A spin glass with local fields on the diamond lattice, repeating every 24 sites

The infinite diamond lattice has sites (0,0,0), (1,1,1), repeated with periods (2,2,0), (2,0,2) and (0,2,2), with metric R² = x² + y² + z². Spins σ = ±1 have H = −Σ J σσ′ − Σ η σ, with bonds on the pairs at R² = 3. The couplings have periods (6,6,0), (4,0,4) and (0,4,4). A cell's sites are a (0,0,0), b (2,2,0), c (4,4,0), d (1,1,1), e (3,3,1), f (5,5,1), g (2,0,2), h (0,2,2), i (4,2,2), j (2,4,2), k (6,4,2), l (4,6,2), m (3,1,3), n (1,3,3), o (5,3,3), p (3,5,3), q (7,5,3), r (5,7,3), s (2,2,4), t (4,4,4), u (6,6,4), v (3,3,5), w (5,5,5), x (7,7,5). Two letters name a bond, which may cross into the next cell. Unless listed, J = 1 and η = 0.

Sample 1: J = −1 on cr, fk, gq, lp, pt; η = −1 on f, g; η = 1 on i, s; η = 2 on m, q.
Sample 2: J = −1 on be, cf, ej, ko; η = −1 on g, l; η = 1 on k; η = 2 on n.
Sample 3: J = −1 on dg, ej, fl, jn, kx, ms; η = −1 on k; η = 1 on f, l; η = −2 on r, s, u, w; η = 2 on d, j, v.
Sample 4: J = −1 on cq, fk, jp, sx; η = −1 on j; η = 1 on b, i, k, v; η = −2 on f, l, t; η = 2 on o, q, s, x.

Bound each sample's ground-state energy per cell, E₀, over all configurations of the infinite lattice.

Per cell, E = −S + 2W, where S is the sum of the strengths |J| and |η|, and W is that sum over the broken (positive) terms. A loop with a negative product of J, or a path [a…b] with a negative product of J and its two end fields, must break one of these terms. If such loops and paths are weighted so that those through each term add to at most its strength, their total weight is at most W. Those tried here repeat no letter, paths have at most 6 terms, and loops must close in the infinite lattice.

Sample 1 has S = 56. Its shortest candidate has 3 terms ([gm]), and the best weights give W ≥ 1. Breaking gm in every cell would pay for it, but gives [fcq] no break. Allowing up to 4, 5, 6 terms (7, 18, 59 candidates) gives 3, 3, 7.
The certificate puts weight 1 on [gm]; 1/2 on [fcq], [fam], [qgvs], afkxsn, beiwtp, bdgvtp, cqkxlr, cejplf, ceiwur, fkqurl, jplxuw, [madgq]. So E₀ ≥ −56 + 2·7 = −42.
Setting σ = +1 on the whole cell breaks cr, fk, gq, lp, pt, f, g (a single letter is a field), so W = 7 and E₀ = −42. The shortest loops and paths proved 14% of W.

Sample 2 has S = 53. Its shortest candidates have 4 terms ([gqk], [kfl], [kxl]), and the best weights give W ≥ 1. Breaking k in every cell would pay for these, but gives [gvsn] no break. Allowing up to 5, 6 terms (13, 37 candidates) gives 2, 6.
The certificate puts weight 1 on [gqk], [lxsn], afcrhn, bdgmie, cejwuq, fkotpl. So E₀ ≥ −53 + 2·6 = −41.
Setting σ = +1 on the whole cell breaks be, cf, ej, ko, g, l, so W = 6 and E₀ = −41. The shortest loops and paths proved 17% of W. A ground state can break terms with spare strength only at zero density, and here these are ad, am, bo, bp, dh, gv, hv, io, iw, jn, jp, kx, lr, ms, ru, sv, tv, tw, ux, n.

Sample 3 has S = 65. Its shortest candidates have 3 terms ([fk], [fl], [jw], [lr], [sv]), and the best weights give W ≥ 4. Breaking jw, sv, f, l in every cell would pay for these, but gives [dhr] no break. Allowing up to 4, 5, 6 terms (16, 60, 183 candidates) gives 7, 17/2, 12.
The certificate puts weight 1 on [jw], [lr], [dhru], [jnhv], [smiw], [uwtv], cflxuq, eiotpj, [dbecr]; 1/2 on [fk], [kxs], [fans], adgvsn, adgqkf, gqkxsv. So E₀ ≥ −65 + 2·12 = −41.
Setting σ = +1 only on d, j breaks ad, bd, dh, fl, jp, jw, kx, ms, f, l, v, so W = 12 and E₀ = −41. The shortest loops and paths proved 33% of W. Strength is spare on am, bo, bp, gm, ko, lp.

Sample 4 has S = 67. Its shortest candidates have 3 terms ([lx], [ot], [sx], [tv]), and the best weights give W ≥ 4. Breaking lx, ot, sx, tv in every cell would pay for these, but gives [bpt] no break. Allowing up to 4, 5, 6 terms (21, 67, 229 candidates) gives 6, 9, 11.
The certificate puts weight 1 on [lx], [sx], [tv], [iwt], [becf], [fams], [jeio], [lpto], adbpjn, cqgvhr, fkqurl. So E₀ ≥ −67 + 2·11 = −45.
Setting σ = +1 on the whole cell breaks cq, fk, jp, sx, f, j, l, t, so W = 11 and E₀ = −45. The shortest loops and paths proved 36% of W. Strength is spare on bo, dg, dh, gm, hn, im, jw, ko, kx, ns, sv, uw, ux, k, q.

All this took 4 s.